The Hartree–Fock weight in H₂SiF⁺, from energy moments

H₂SiF⁺ is planar (yz), with Si–F in that order along the twofold axis z. It has Si–H = 1.47 Å, Si–F = 1.57 Å and ∠HSiF = 116°. Ĥ is the Coulomb Hamiltonian of 10 electrons (14 more are frozen) in 9 orbitals: 6a₁² 2b₂² 2b₁² 7a₁² 3b₂² of Hartree–Fock (RHF) in cc-pVDZ, and the 4 virtual combinations closest to the STO-3G space. Its rounded integrals define a finite-basis problem, not the continuum one. Energies are in mEh, with totals counted from E(RHF) = −389.252 Eh. The Fock levels are 6a₁ −1045 (54% on F), 2b₂ −945 (85% on F), 2b₁ −928 (94% on F), 7a₁ −905 (35% on Si), 3b₂ −790 (58% on H), 3b₁ −156 (94% on Si), 8a₁ 11 (47% on Si), 9a₁ 163 (74% on Si) and 4b₂ 278 (57% on Si). Percentages are uncertified weights of orbitals on sets of like atoms and, below, of vectors in excitations i → a of the RHF determinant (only the largest are listed).

ψ is the lowest of 1408 ¹A₁ states (in C₂v), with energy E₀. Bound w = |⟨Φ|ψ⟩|², for the RHF determinant Φ, from its Lanczos coefficients a_k (diagonal) and b_k, which encode its energy moments, and a sharp floor under the second level. Bounds are rounded outwards. Widths are taken from the printed bounds; other table entries, intermediate steps and diagnostics use unrounded values.

As exceptions, (V/D)², the share of the variance and the share of the slack come from the printed numbers.

The second ¹A₁ level (82% 2b₁ → 3b₁), rounded down, is β = 360. A verified Cholesky factorization of Ĥ − β plus a rank-one term proves that only ψ lies below it (this step needs the whole matrix, and is not timed below). So w is Φ's whole weight below 360. These are the heaviest excitations in ψ, each with the norm V and mean energy D of its part of ĤΦ, and the first-order weight (V/D)² (all uncertified):
excitation | coupling V | energy D | (V/D)² | weight in ψ
3b₂² → 8a₁² | 70 | 1020 | 0.0047 | 0.0057
7a₁ 3b₂ → 8a₁ 4b₂ | 92 | 1569 | 0.0034 | 0.0055
2b₁ 7a₁ → 3b₁ 9a₁ | 58 | 1392 | 0.0017 | 0.0020
2b₁ → 3b₁ | 0 | – | 0 | 0.0019
3b₂² → 4b₂² | 67 | 1525 | 0.0019 | 0.0018

Their V² make up 30% of the variance, b₁² = 265.20². With a₁ = 0, Cantelli's inequality gives w ≥ 360²/(360² + 265.20²) ≈ 0.648. Next, a₂ = 1584.97, so the Ritz values are 792.485 ∓ √(792.485² + 265.20²) = −43.20 and 1628.17. As E₀ is below the first, averaging (Ĥ − 1628.17)² in Φ gives w ≤ (265.20² + 1628.17²)/1671.37² ≈ 0.975 (Gauss). For the other side, the pivots of the Lanczos matrix minus β start from d₁ = −360, with d₂ = 1584.97 − 360 + 265.20²/360 = 1420.3. Closing the chain with a* = β + b₂²/d₂ = 360 + 750.17²/1420.3 = 756.2 makes β an eigenvalue, with the levels −72, 360 and 2053.1 (Gauss–Radau) and the lowest eigenvector (1, −0.2713, 0.2458). No spectrum with these moments has less weight below β (Chebyshev–Markov–Stieltjes), so w ≥ 1/(1 + 0.2713² + 0.2458²) ≈ 0.881.

Repeating this for 10 steps (8 ms to find a_k and b_k), the lowest levels also enclose E₀ (Lehmann, Ritz). The last column uses the uncertified w = 0.95953:
k | a_k | b_k | d_k | a* | E₀ ≥ | E₀ ≤ | w ≥ | w ≤ | width/(1 − w)
1 | 0 | 265 | −360 | 165 | −195.4 | 0 | 0.648 | 1 | 8.7
2 | 1585 | 750 | 1420 | 756 | −72.0 | −43.1 | 0.881 | 0.975 | 2.3
3 | 3327 | 1760 | 2571 | 1565 | −55.9 | −47.9 | 0.934 | 0.967 | 0.82
4 | 4718 | 2524 | 3153 | 2381 | −52.3 | −49.2 | 0.950 | 0.964 | 0.35
5 | 5862 | 3060 | 3482 | 3049 | −51.1 | −49.7 | 0.9553 | 0.9624 | 0.18
6 | 6484 | 3196 | 3434 | 3333 | −50.67 | −50.04 | 0.9575 | 0.9614 | 0.096
7 | 6191 | 2491 | 2858 | 2532 | −50.48 | −50.20 | 0.9587 | 0.9606 | 0.047
8 | 5719 | 3749 | 3188 | 4770 | −50.42 | −50.26 | 0.9591 | 0.9603 | 0.030
9 | 7728 | 2939 | 2958 | 3280 | −50.384 | −50.314 | 0.95931 | 0.95991 | 0.015
10 | 6112 | 2829 | 2832 | 3186 | −50.370 | −50.337 | 0.95943 | 0.95974 | 0.0077

At k = 3, 77% of the slack is in the lower bound, whose spectrum puts 0.042 at 360. The true second level has 0.0030, and the heaviest excited levels have 0.0030 at 361 (82% 2b₁ → 3b₁), 0.0034 at 629 (31% 6a₁ → 8a₁) and 0.0047 at 1167 (16% 2b₁ 7a₁ → 3b₁ 9a₁), uncertified. Lowering β to 155 or 32 would leave w ≥ 0.867 or 0.580. Knowing E₀ = −50.36 would give Eckart's w ≥ 360/410.36 ≈ 0.877, and Gordon's w ≤ 1/(1 + (50.36/265.20)²) ≈ 0.966, and then [0.949, 0.962] at k = 2, [0.9567, 0.9607] at k = 3 and [0.9585, 0.9602] at k = 4.

Varying Si–F, with new orbitals each time:
Si–F | b₁ | a₂ | b₂ | β | w ≥ (Cantelli) | w at k = 2 | w later | heaviest excitation
1.40 Å | 260 | 1677 | 797 | 456 | 0.754 | [0.914, 0.978] | [0.9624, 0.9669] at k = 5 | 0.72% 3b₂² → 8a₁²
1.57 Å | 265 | 1585 | 750 | 360 | 0.648 | [0.881, 0.975] | [0.9575, 0.9614] at k = 6 | 0.57% 3b₂² → 8a₁²
1.80 Å | 269 | 1420 | 663 | 250 | 0.462 | [0.817, 0.968] | [0.9454, 0.9499] at k = 7 | 0.50% 7a₁² → 8a₁²
2.10 Å | 272 | 1205 | 583 | 138 | 0.204 | [0.663, 0.956] | [0.9169, 0.9202] at k = 10 | 2.6% 7a₁² → 8a₁²
2.50 Å | 278 | 985 | 580 | 34 | 0.014 | [0.288, 0.936] | [0.8339, 0.8369] at k = 12 | 10% 7a₁² → 8a₁²

So w falls at each step from 1.40 Å to 2.50 Å.